Coupled CH₃ tops in 1-iodo-2-methylpropene

In 1-iodo-2-methylpropene (SMILES CC(C)=CI), top 1 is a CH₃ on C and top 2 a CH₃ on C, with top 1 nearer to the I atom. Let φᵢ be top i's angle from the potential's minimum, right-handed about the bond that points out to it. With pᵢ = −i∂/∂φᵢ, yᵢ = 1 − cos 3φᵢ and sᵢ = sin 3φᵢ, the model on the torus is, in cm⁻¹,

H = 5.32p₁² + 5.5p₂² − 0.03p₁p₂ + 102y₁ + 403y₂ + 50y₁y₂ − 48s₁s₂.

The potential was fitted to MP2/def2-TZVP energies of relaxed structures (rms error 10 cm⁻¹), and the kinetic terms come from the moments of inertia; the rounded numbers define H. Each pᵢ is conserved modulo 3. Let E(σ₁,σ₂) be the lowest level with pᵢ ≡ σᵢ, and bound E(0,0), E(1,0), E(0,1), E(1,1) and E(1,−1) well enough to order them. All claims are about this model, not about experiment.

Bounds, including derived ones and the separated tops' levels, are rounded outwards (lower ones down, upper ones up), unless marked ≈. The percentage comes from the printed numbers.

First separate the tops, using −0.03p₁p₂ ≥ −0.015(p₁² + p₂²), 50y₁y₂ ≥ 0 and −48s₁s₂ ≥ −24(s₁² + s₂²). Then H ≥ h₁ + h₂, with h₁ = 5.305p₁² + 102y₁ − 24s₁² and h₂ = 5.485p₂² + 403y₂ − 24s₂². Plane waves with a bounded tail give their two lowest levels from below: h₁ has 37.764 and 115.757 for σ = 0, and 37.956 and 112.712 for σ = ±1; h₂ has 91.549 and 269.937 for σ = 0, and 91.549 and 269.927 for σ = ±1. The sum of the two tops' lowest levels bounds a sector's lowest level. The smaller sum with one top excited, β, bounds its next level.

sector | separable bound | β
(0,0) | 129.313 | 207.306
(1,0) | 129.505 | 204.261
(0,1) | 129.313 | 207.306
(1,1) | 129.505 | 204.261
(1,−1) | 129.505 | 204.261

Against the upper bound E(0,0) ≤ 143.740282 found below, this is 14.4 too low (10% of E(0,0), in 400 ms), whereas the product state closest to the last Ritz vector below gives E(0,0) ≤ 144.27, 0.53 higher. Switching on one coupling at a time (uncertified), −0.03p₁p₂ moves the level by −0.00011 and leaves a slack of 0.19; 50y₁y₂ moves the level by 1.5 and leaves a slack of 1.5; −48s₁s₂ moves the level by −0.56 and leaves a slack of 13.

In waves with pᵢ = σᵢ + 3kᵢ, the diagonal is the kinetic energy plus 555, and the elements for a step in (p₁, p₂) are −76 for ±(3, 0), −226.5 for ±(0, 3), 24.5 for ±(3, 3) and 0.5 for ±(3, −3). Keep |kᵢ| ≤ M. The Ritz vector's mean and variance, evaluated exactly, go into Temple's inequality with β. In the table it first beats the separable bound at M = 3, where it is 144.051 − 317.94/(207.306 − 144.051) ≈ 139.02 for E(0,0). Differences between sectors are taken before the levels' bounds are rounded.

M | E(0,0) | E(1,0) − E(0,0) | E(0,1) − E(0,0) | E(1,1) − E(1,−1) | time
1 | [−1716, 197] | [−3475, 1914] | [−2972, 1916] | [−9455, 9630] | 6 ms
2 | [87, 150] | [−66, 62] | [−70, 63] | [−76, 76] | 20 ms
3 | [139.0, 144.1] | [−6, 6] | [−7, 6] | [−8, 8] | 30 ms
4 | [143.55, 143.75] | [−0.08, 0.33] | [−0.34, 0.21] | [−0.37, 0.37] | 50 ms
5 | [143.7366, 143.7404] | [0.1270, 0.1347] | [−0.008, 0.005] | [−0.009, 0.009] | 80 ms
6 | [143.740244, 143.740283] | [0.13092, 0.13101] | [0.00005, 0.00019] | [−0.00011, 0.00011] | 100 ms
7 | [143.740281, 143.740282] | [0.13096, 0.13097] | [0.00014677, 0.00014768] | [−8×10⁻⁷, 7×10⁻⁷] | 200 ms
8 | [143.740281, 143.740282] | [0.13096, 0.13097] | [0.00014744, 0.00014745] | [−7.47×10⁻⁸, −6.86×10⁻⁸] | 200 ms
9 | [143.740281, 143.740282] | [0.13096, 0.13097] | [0.00014744, 0.00014745] | [−7.1624×10⁻⁸, −7.1607×10⁻⁸] | 300 ms

The sign of E(1,0) − E(0,0) is fixed at M = 5, the sign of E(0,1) − E(0,0) is fixed at M = 6 and the sign of E(1,1) − E(1,−1) is fixed at M = 8. The last row's bounds also put E(1,0) − E(0,1) in [0.13081, 0.13082] and E(1,1) − E(1,0) in [0.00014776, 0.00014777], so the order in 1-iodo-2-methylpropene is E(0,0) < E(0,1) < E(1,0) < E(1,1) < E(1,−1). The splitting E(1,0) − E(0,0) is 3.9260 to 3.9264 GHz. For independent tops the splittings would add; here the mean of E(1,±1) departs from that by an amount in [3.53×10⁻⁷, 3.54×10⁻⁷]. Alone, and uncertified, −0.03p₁p₂ would make E(1,1) − E(1,−1) equal to −2.1×10⁻⁸, and −48s₁s₂ to 2.2×10⁻⁹.

Gaps and ratios use the printed bounds unless stated. Intermediate decimals and uncertified values are each rounded from full precision. The conclusions use the row M = 9.